Three-spin clusters in a Heisenberg magnet on a tree of eight sites

Site i has spin sᵢ and spin vector Sᵢ (ħ = 1). Enclose the lowest eigenvalue E₀ of
  (a) H = S₁·S₂ + 4S₂·S₃ + S₃·S₄ + 4S₃·S₅ + S₅·S₆ + 4S₅·S₇ + S₇·S₈, with all spins 1/2
  (b) H = S₁·S₂ + S₂·S₃ + 3S₃·S₄ + 2S₃·S₅ + 3S₅·S₆ + S₅·S₇ + S₇·S₈, with all spins 1/2
  (c) H = 4S₁·S₂ + S₂·S₃ + S₃·S₄ + 2S₃·S₅ + S₅·S₆ + S₅·S₇ + 4S₇·S₈, with all spins 1/2

Bounds are rounded outwards (lower ones down, upper ones up). Percentages come from the rounded numbers as printed.

(a) Giving each term its own lowest eigenvalue, E₀ ≥ −12. On the doublets of three spins ½, the swaps 2Sᵢ·Sⱼ + ½ act as reflections in mirrors 60° apart. So a cluster with couplings u, v, w has the levels −(u + v + w)/4 ± R/2, with R² = u² + v² + w² − uv − uw − vw, and a quartet at (u + v + w)/4. Split H into these parts:
  S₁·S₂ + S₂·S₃ has R² = 1 + 1 − 1 = 1, minimum −1
  S₂·S₃ + S₃·S₄ has R² = 1, minimum −1
  2S₂·S₃ + 2S₃·S₅ has R² = 4 + 4 − 4 = 4, minimum −2
  2S₃·S₅ + 2S₅·S₇ has R² = 4, minimum −2
  S₅·S₆ + S₅·S₇ has R² = 1, minimum −1
  S₅·S₇ + S₇·S₈ has R² = 1, minimum −1
The shared terms add up: 1 + 1 + 2 = 4 for S₂·S₃; 2 + 2 = 4 for S₃·S₅; 2 + 1 + 1 = 4 for S₅·S₇. So E₀ ≥ −8.

For an upper bound, take 2a − b − c + d, where a = (1,4)(2,3)(5,7)(6,8), b = (1,4)(2,7)(3,5)(6,8), c = (1,2)(3,4)(5,7)(6,8), d = (1,4)(2,3)(5,6)(7,8) are products of singlets (↑↓ − ↓↑)/√2. Between two of them, Sᵢ·Sⱼ is −3/4 or 3/4 times the overlap if their bonds link i to j in an odd or even number of steps, and otherwise 0. So
  ⟨a|H|a⟩ = (3/4)(−4 − 4) = −6
  ⟨a|b⟩ = −1/2, ⟨a|H|b⟩ = (−3/8)(−4 − 4 − 4) = 9/2
  ⟨a|c⟩ = −1/2, ⟨a|H|c⟩ = (−3/8)(−1 − 4 − 1 − 4) = 15/4
  ⟨a|d⟩ = 1/2, ⟨a|H|d⟩ = (3/8)(−4 − 1 − 4 − 1) = −15/4
  ⟨b|H|b⟩ = (3/4)(−4) = −3
  ⟨b|c⟩ = 1/4, ⟨b|H|c⟩ = (3/16)(−1 − 4 − 1 − 4 − 4) = −21/8
  ⟨b|d⟩ = −1/4, ⟨b|H|d⟩ = (−3/16)(−4 − 4 − 1 − 4 − 1) = 21/8
  ⟨c|H|c⟩ = (3/4)(−1 − 1 − 4) = −9/2
  ⟨c|d⟩ = −1/4, ⟨c|H|d⟩ = (−3/16)(−1 − 4 − 1 − 1 − 4 − 1) = 9/4
  ⟨d|H|d⟩ = (3/4)(−4 − 1 − 1) = −9/2
and ⟨H⟩ = [4·(−6) − 4·(9/2) − 4·(15/4) + 4·(−15/4) − 3 + 2·(−21/8) − 2·(21/8) − 9/2 − 2·(9/4) − 9/2]/[4 − 4·(−1/2) − 4·(−1/2) + 4·(1/2) + 1 + 2·(1/4) − 2·(−1/4) + 1 − 2·(−1/4) + 1] = −198/29 ≤ −6.8275.

Hence −8 ≤ E₀ ≤ −6.8275, a gap of 17% of the trial energy's depth below the spectrum's mean (at 0). Numerically (uncertified) E₀ ≈ −7.0120, so the lower bound has 84% of the slack.

(b) Term by term, E₀ ≥ −9. Split H into these parts:
  S₁·S₂ + (1/2)S₂·S₃ has R² = 1 + 1/4 − 1/2 = 3/4, minimum −3/8 − √3/4
  (1/2)S₂·S₃ + S₃·S₄ has R² = 1/4 + 1 − 1/2 = 3/4, minimum −3/8 − √3/4
  2S₃·S₄ + S₃·S₅ has R² = 4 + 1 − 2 = 3, minimum −3/4 − √3/2
  S₃·S₅ + 2S₅·S₆ has R² = 1 + 4 − 2 = 3, minimum −3/4 − √3/2
  S₅·S₆ + (1/2)S₅·S₇ has R² = 3/4, minimum −3/8 − √3/4
  (1/2)S₅·S₇ + S₇·S₈ has R² = 3/4, minimum −3/8 − √3/4
Here 1/2 + 1/2 = 1 for S₂·S₃, S₅·S₇; 1 + 2 = 3 for S₃·S₄; 1 + 1 = 2 for S₃·S₅; 2 + 1 = 3 for S₅·S₆. So E₀ ≥ −3 − 2√3 ≥ −6.4642.

For an upper bound, take 4a + b, where a = (1,2)(3,4)(5,6)(7,8), b = (1,2)(3,5)(4,6)(7,8). So
  ⟨a|H|a⟩ = (3/4)(−1 − 3 − 3 − 1) = −6
  ⟨a|b⟩ = 1/2, ⟨a|H|b⟩ = (3/8)(−1 − 3 − 2 − 3 − 1) = −15/4
  ⟨b|H|b⟩ = (3/4)(−1 − 2 − 1) = −3
and ⟨H⟩ = [16·(−6) + 8·(−15/4) − 3]/[16 + 8·(1/2) + 1] = −43/7 ≤ −6.1428.

Hence −6.4642 ≤ E₀ ≤ −6.1428, a gap of 5.2% of the trial energy's depth below the spectrum's mean (at 0). Numerically E₀ ≈ −6.2496, so the lower bound has 67% of the slack.

(c) Term by term, E₀ ≥ −21/2. Split H into these parts:
  4S₁·S₂ + S₂·S₃ has R² = 16 + 1 − 4 = 13, minimum −5/4 − √13/2
  S₃·S₄ + S₃·S₅ has R² = 1, minimum −1
  S₃·S₅ + S₅·S₆ has R² = 1, minimum −1
  S₅·S₇ + 4S₇·S₈ has R² = 1 + 16 − 4 = 13, minimum −5/4 − √13/2
Here 1 + 1 = 2 for S₃·S₅. So E₀ ≥ −9/2 − √13 ≥ −8.1056.

For an upper bound, take the state with
  S₃ + S₆ (spin 1) and S₄ + S₅ (spin 1) coupled to spin 0, with scalar product −2
  the singlets S₁·S₂ = S₇·S₈ = −3/4
In a group of sites at its largest spin p, Sᵢ acts as sᵢ/p times the group's spin, and an inner bond gives sᵢsⱼ. A bond between separate factors of the state gives ⟨Sᵢᶻ⟩⟨Sⱼᶻ⟩. This gives ⟨H⟩ = 4·(−3/4) − 1/2 + 2·(−1/2) − 1/2 + 4·(−3/4) = −8.

Hence −8.1056 ≤ E₀ ≤ −8, a gap of 1.3% of the trial energy's depth below the spectrum's mean (at 0). Numerically E₀ ≈ −8.0700, so the upper bound has 66% of the slack.